A sum of squares for eight Majorana fermions with seven couplings

The γᵢ are Hermitian, with γᵢγⱼ + γⱼγᵢ = 2δᵢⱼ, and act on 16 states, of both fermion parities. A string is a Hermitian product such as iγ₁γ₂, and squares to 1. Enclose the lowest eigenvalue E₀ of
  (a) H = 2γ₁γ₃γ₄γ₈ − γ₁γ₄γ₅γ₇ − γ₂γ₃γ₅γ₇ − 2γ₂γ₅γ₆γ₈ − 2γ₂γ₅γ₇γ₈ + γ₄γ₅γ₆γ₈ + 2γ₄γ₆γ₇γ₈
  (b) H = γ₁γ₃γ₄γ₈ + γ₁γ₄γ₅γ₇ + γ₂γ₃γ₅γ₇ + γ₂γ₅γ₆γ₈ − γ₂γ₅γ₇γ₈ + γ₄γ₅γ₆γ₈ − γ₄γ₆γ₇γ₈

Bounds are rounded outwards (lower ones down, upper ones up). Unless stated otherwise, percentages come from the rounded numbers as printed.

(a) Giving each term its own lowest eigenvalue, E₀ ≥ −11. The aim is to write the energy as a constant plus squares A†A, whose means cannot be negative. Take
  A₁ = 6γ₂γ₃γ₅γ₇ − γ₆γ₇ + 5γ₁γ₂γ₃γ₄ + 2γ₃γ₆γ₇γ₈
    A₁†A₁ = 66 + 12γ₂γ₃γ₅γ₆ − 60γ₁γ₄γ₅γ₇ − 24γ₂γ₅γ₆γ₈
  A₂ = γ₃ + 8γ₈ − 5γ₁γ₃γ₄ + 4γ₂γ₅γ₆ + 5γ₂γ₅γ₇
    A₂†A₂ = 131 − 8γ₂γ₃γ₅γ₆ − 10γ₂γ₃γ₅γ₇ + 80γ₁γ₃γ₄γ₈ − 64γ₂γ₅γ₆γ₈ − 80γ₂γ₅γ₇γ₈
  A₃ = 2γ₅ − 4γ₇ − γ₂γ₃γ₅ − γ₂γ₃γ₇ − 4γ₄γ₆γ₈
    A₃†A₃ = 38 − 12γ₂γ₃γ₅γ₇ + 16γ₄γ₅γ₆γ₈ + 32γ₄γ₆γ₇γ₈
Let W = 4A₁†A₁ + 6A₂†A₂ + 15A₃†A₃, and compare it with the energy term by term:
operator | coefficient in W | in 240H
γ₁γ₃γ₄γ₈ | 6·80 = 480 | 480
γ₁γ₄γ₅γ₇ | 4·(−60) = −240 | −240
γ₂γ₃γ₅γ₇ | 6·(−10) + 15·(−12) = −240 | −240
γ₂γ₅γ₆γ₈ | 4·(−24) + 6·(−64) = −480 | −480
γ₂γ₅γ₇γ₈ | 6·(−80) = −480 | −480
γ₄γ₅γ₆γ₈ | 15·16 = 240 | 240
γ₄γ₆γ₇γ₈ | 15·32 = 480 | 480
γ₂γ₃γ₅γ₆ | 4·12 + 6·(−8) = 0 | 0
1 | 4·66 + 6·131 + 15·38 = 1620 | 0
So 240H = W − 1620. As ⟨W⟩ ≥ 0, E₀ ≥ −27/4 = −6.75.

For an upper bound, start from the uniform mixture with γ₁γ₄γ₅γ₇ = γ₂γ₅γ₇γ₈ = 1, γ₄γ₆γ₇γ₈ = −1. With c = cos θ and s = sin θ, U = exp(iθG/2) has U†PU = cP + i·sPG if P anticommutes with G. Apply U in turn for
  G = iγ₁γ₂γ₃γ₄γ₅γ₇, c₁ = 21/29, s₁ = −20/29
  G = iγ₁γ₂γ₄γ₆γ₇γ₈, c₂ = 15/17, s₂ = −8/17
  G = iγ₅γ₇, c₃ = 24/25, s₃ = 7/25
  G = iγ₂γ₃γ₄γ₅γ₆γ₈, c₄ = 40/41, s₄ = −9/41
Only products of the fixed strings have nonzero means in the starting state, so ⟨γ₁γ₃γ₄γ₈⟩ = s₁c₂c₄ − c₁s₃s₄ = −277509/505325, ⟨γ₁γ₄γ₅γ₇⟩ = c₂ = 15/17, ⟨γ₂γ₃γ₅γ₇⟩ = −c₃s₄ = 216/1025, ⟨γ₂γ₅γ₆γ₈⟩ = −s₂c₃ = 192/425, ⟨γ₂γ₅γ₇γ₈⟩ = c₁c₂c₄ + s₁s₃s₄ = 67284/101065, ⟨γ₄γ₅γ₆γ₈⟩ = −s₃ = −7/25, ⟨γ₄γ₆γ₇γ₈⟩ = −c₃c₄ = −192/205. This gives ⟨H⟩ = 2·(−277509/505325) − 15/17 − 216/1025 − 2·(192/425) − 2·(67284/101065) − 7/25 + 2·(−192/205) ≤ −6.5796.

Hence −6.75 ≤ E₀ ≤ −6.5796, a gap of 2.6% of the trial energy's depth below the spectrum's mean (at 0). Numerically (uncertified) E₀ ≈ −6.6440, so the lower bound has 62% of the slack. Of the unrounded lower bound's slack in the ground state, in shares rounded to add up, the squares in turn hold 14%, 41%, 45%.

(b) Term by term, E₀ ≥ −7. Take
  A₁ = 5γ₁γ₃γ₄γ₈ − 3γ₁γ₃γ₅γ₆ + 3γ₁γ₃γ₆γ₇ − 2γ₁γ₂γ₄γ₅γ₇γ₈
    A₁†A₁ = 47 + 30γ₄γ₅γ₆γ₈ − 30γ₄γ₆γ₇γ₈ + 20γ₂γ₃γ₅γ₇
  A₂ = 3 + 10γ₂γ₅γ₆γ₈ − γ₁γ₂γ₃γ₄ + 9γ₁γ₂γ₄γ₆γ₇γ₈
    A₂†A₂ = 191 + 60γ₂γ₅γ₆γ₈ − 6γ₁γ₂γ₃γ₄ + 180γ₁γ₄γ₅γ₇ + 18γ₃γ₆γ₇γ₈
  A₃ = 1 + 5γ₂γ₃γ₅γ₇ − 3γ₃γ₈ − 2γ₃γ₆γ₇γ₈ + 3γ₁γ₂γ₄γ₅γ₇γ₈
    A₃†A₃ = 48 + 10γ₂γ₃γ₅γ₇ − 4γ₃γ₆γ₇γ₈ − 30γ₂γ₅γ₇γ₈ + 20γ₂γ₅γ₆γ₈ + 30γ₁γ₃γ₄γ₈
Let W = 6A₁†A₁ + A₂†A₂ + 6A₃†A₃:
operator | in W | in 180H
γ₁γ₃γ₄γ₈ | 6·30 = 180 | 180
γ₁γ₄γ₅γ₇ | 180 | 180
γ₂γ₃γ₅γ₇ | 6·20 + 6·10 = 180 | 180
γ₂γ₅γ₆γ₈ | 60 + 6·20 = 180 | 180
γ₂γ₅γ₇γ₈ | 6·(−30) = −180 | −180
γ₄γ₅γ₆γ₈ | 6·30 = 180 | 180
γ₄γ₆γ₇γ₈ | 6·(−30) = −180 | −180
γ₁γ₂γ₃γ₄ | −6 | 0
γ₃γ₆γ₇γ₈ | 18 + 6·(−4) = −6 | 0
1 | 6·47 + 191 + 6·48 = 761 | 0
So 180H = W − 761 + 6γ₁γ₂γ₃γ₄ + 6γ₃γ₆γ₇γ₈. As ⟨W⟩ ≥ 0 and no string's mean exceeds 1 in size, E₀ ≥ (−761 − 6 − 6)/180 = −773/180 ≥ −4.2945.

For an upper bound, start from the uniform mixture with γ₁γ₄γ₅γ₇ = γ₁γ₃γ₄γ₈ = γ₄γ₅γ₆γ₈ = −1. Apply U in turn for
  G = iγ₅γ₇, c₁ = 21/29, s₁ = 20/29
  G = iγ₂γ₃γ₄γ₆γ₇γ₈, c₂ = 4/5, s₂ = −3/5
  G = iγ₁γ₂γ₄γ₆γ₇γ₈, c₃ = 12/13, s₃ = −5/13
  G = iγ₁γ₂γ₃γ₄γ₅γ₇, c₄ = 24/25, s₄ = 7/25
Then ⟨γ₁γ₃γ₄γ₈⟩ = −c₂c₃c₄ − s₁s₂c₃s₄ = −28368/47125, ⟨γ₁γ₄γ₅γ₇⟩ = −c₃ = −12/13, ⟨γ₂γ₃γ₅γ₇⟩ = c₁s₂ = −63/145, ⟨γ₂γ₅γ₆γ₈⟩ = s₃ = −5/13, ⟨γ₂γ₅γ₇γ₈⟩ = −s₁s₂c₃c₄ + c₂c₃s₄ = 27024/47125, ⟨γ₄γ₅γ₆γ₈⟩ = −c₁c₂c₃ = −1008/1885, ⟨γ₄γ₆γ₇γ₈⟩ = s₁ = 20/29. This gives ⟨H⟩ = −28368/47125 − 12/13 − 63/145 − 5/13 − 27024/47125 − 1008/1885 − 20/29 ≤ −4.1420.

Hence −4.2945 ≤ E₀ ≤ −4.1420, a gap of 3.7% of the trial energy's depth below the spectrum's mean (at 0). Numerically E₀ ≈ −4.1876, so the lower bound has 70% of the slack. The squares hold 24%, 7%, 24%, and the leftover terms 45%.